8 to 21 fermions held together by springs and a Gaussian core in one dimension

N identical fermions move in the one-dimensional continuum at zero total momentum, with H = Σpᵢ²/2m + Σv(rᵢⱼ) over all pairs and v(r) = r² + 8 exp(−(r/0.5)²). Units are ħ = m = 1. They have three spin states. Bound the bottom E of the spectrum when these hold 3 + 3 + 2, 3 + 3 + 3, 5 + 5 + 5 or 7 + 7 + 7 particles.

Bounds are rounded outwards (lower ones down, upper ones up). Gaps come from the printed numbers.

Pairs. At zero total momentum H is the sum over pairs of ap² + v with a = 2/N (Hall–Post), so an even pair is above that operator's lowest even level, and an odd pair above its lowest odd one. Even pairs outnumber odd ones by at most Σ(column − row) over the Young diagram whose columns are the spin populations.
Stars. H is also half the sum, over each choice of a central particle, of the others moving independently around it in ap² + v with a = 1/(N − 1) (Lévy-Leblond). They must fill its levels by Pauli's rule. Let Fₙ be the sum of the lowest n, and F′ₙ the same for particles that must vanish at the centre, which see each odd level twice. A spin state with n particles then contributes [(N − n)Fₙ + nF′ₙ₋₁]/2.
Upper bounds come from determinants of oscillator orbitals, the lowest being exp(−r²/2s). With Q quanta, their internal kinetic energy is (Q + (1/2)(N − 1))/2s, and their potential energy is a sum of Talmi integrals Iₖ, the means of v in the densities r²ᵏ exp(−r²/2s). As v is convex in r², any tangent α + λr² lies below it, and that solvable problem bounds E from the same side (envelope theory).

N = 3 + 3 + 2. At a = 1/4 the even and odd levels are at least 2.307 and 2.324. The diagram gives 0, so at least 14 of the 28 pairs are odd, and E ≥ 14 × 2.307 + 14 × 2.324 ≥ 64.83. At a = 1/7 the lowest states are at or above 2.039, 2.041, 3.665 and 3.679, so E ≥ 5 F₃ + 3 F′₂ + 3 F₂ + F′₁ = 5 × 7.745 + 3 × 4.082 + 3 × 4.080 + 1 × 2.041 ≥ 65.25. The determinant has Q = 7 and ⟨H⟩ = 5.25/s + (777/64)I₀ + (187/16)I₁ − (69/32)I₂ + (75/16)I₃ + (105/64)I₄. At s = 0.468, I₀, I₁, … ≈ 4.1410, 2.1782, 2.5032, 3.3104, 4.2193, so ⟨H⟩ ≈ 11.218 + 92.774 and E ≤ 104.00. The tangent at r = 1.02 has α ≈ 0.6434 and λ ≈ 0.5014, so E ≥ 28α + 10.5√(16λ) ≥ 47.75.

N = 3 + 3 + 3. At a = 2/9 the even and odd levels are at least 2.246 and 2.258. The diagram gives 0, so at least 18 of the 36 pairs are odd, and E ≥ 18 × 2.246 + 18 × 2.258 ≥ 81.07. At a = 1/8 the lowest states are at or above 1.983, 1.985, 3.518 and 3.527, so E ≥ 9 F₃ + 4.5 F′₂ = 9 × 7.486 + 4.5 × 3.970 ≥ 85.23. The determinant has Q = 9 and ⟨H⟩ = 6.5/s + (963/64)I₀ + (225/16)I₁ − (27/32)I₂ + (45/16)I₃ + (315/64)I₄. At s = 0.436, I₀, I₁, … ≈ 4.2123, 2.1494, 2.3675, 3.0938, 3.9333, so ⟨H⟩ ≈ 14.91 + 119.67 and E ≤ 134.58. The tangent at r = 1.03 has α ≈ 0.6022 and λ ≈ 0.5406, so E ≥ 36α + 13√(18λ) ≥ 62.23.

N = 5 + 5 + 5. At a = 2/15 the even and odd levels are at least 2.010 and 2.012. The diagram gives −15, so at least 60 of the 105 pairs are odd, and E ≥ 45 × 2.010 + 60 × 2.012 ≥ 211.1. At a = 1/14 the lowest states are at or above 1.782 (twice), 2.981, 2.982, 4.091 and 4.094, so E ≥ 15 F₅ + 7.5 F′₄ = 15 × 13.618 + 7.5 × 9.528 ≥ 275.7. The determinant has Q = 30 and ⟨H⟩ = 18.5/s + ⟨V⟩. At s = 0.298, ⟨H⟩ ≈ 62.1 + 358.9 and E ≤ 421.0. The tangent at r = 1.08 has α ≈ 0.4267 and λ ≈ 0.6988, so E ≥ 105α + 37√(30λ) ≥ 214.2.

N = 7 + 7 + 7. At a = 2/21 the even and odd levels are at least 1.879 and 1.879. The diagram gives −42, so at least 126 of the 210 pairs are odd, and E ≥ 84 × 1.879 + 126 × 1.879 ≥ 394.5. At a = 1/20 the lowest states are at or above 1.677 (twice), 2.700 (twice), 3.648 (twice), 4.553 and 4.555, so E ≥ 21 F₇ + 10.5 F′₆ = 21 × 20.603 + 10.5 × 16.050 ≥ 601.1. The determinant has Q = 63 and ⟨H⟩ = 36.5/s + ⟨V⟩. At s = 0.233, ⟨H⟩ ≈ 156.7 + 737.4 and E ≤ 894.1. The tangent at r = 1.12 has α ≈ 0.3187 and λ ≈ 0.7881, so E ≥ 210α + 73√(42λ) ≥ 486.9.

Summary. The first bound puts every pair in the even level. The gap is between the best lower bound and the upper one, relative to the trial state's kinetic energy.
N | no Pauli rule | parity | stars | envelope | upper bound | gap
3 + 3 + 2 | 64.59 | 64.83 | 65.25 | 47.75 | 104.00 | 345% (stars)
3 + 3 + 3 | 80.85 | 81.07 | 85.23 | 62.23 | 134.58 | 331% (stars)
5 + 5 + 5 | 211.0 | 211.1 | 275.7 | 214.2 | 421.0 | 234% (stars)
7 + 7 + 7 | 394.5 | 394.5 | 601.1 | 486.9 | 894.1 | 187% (stars)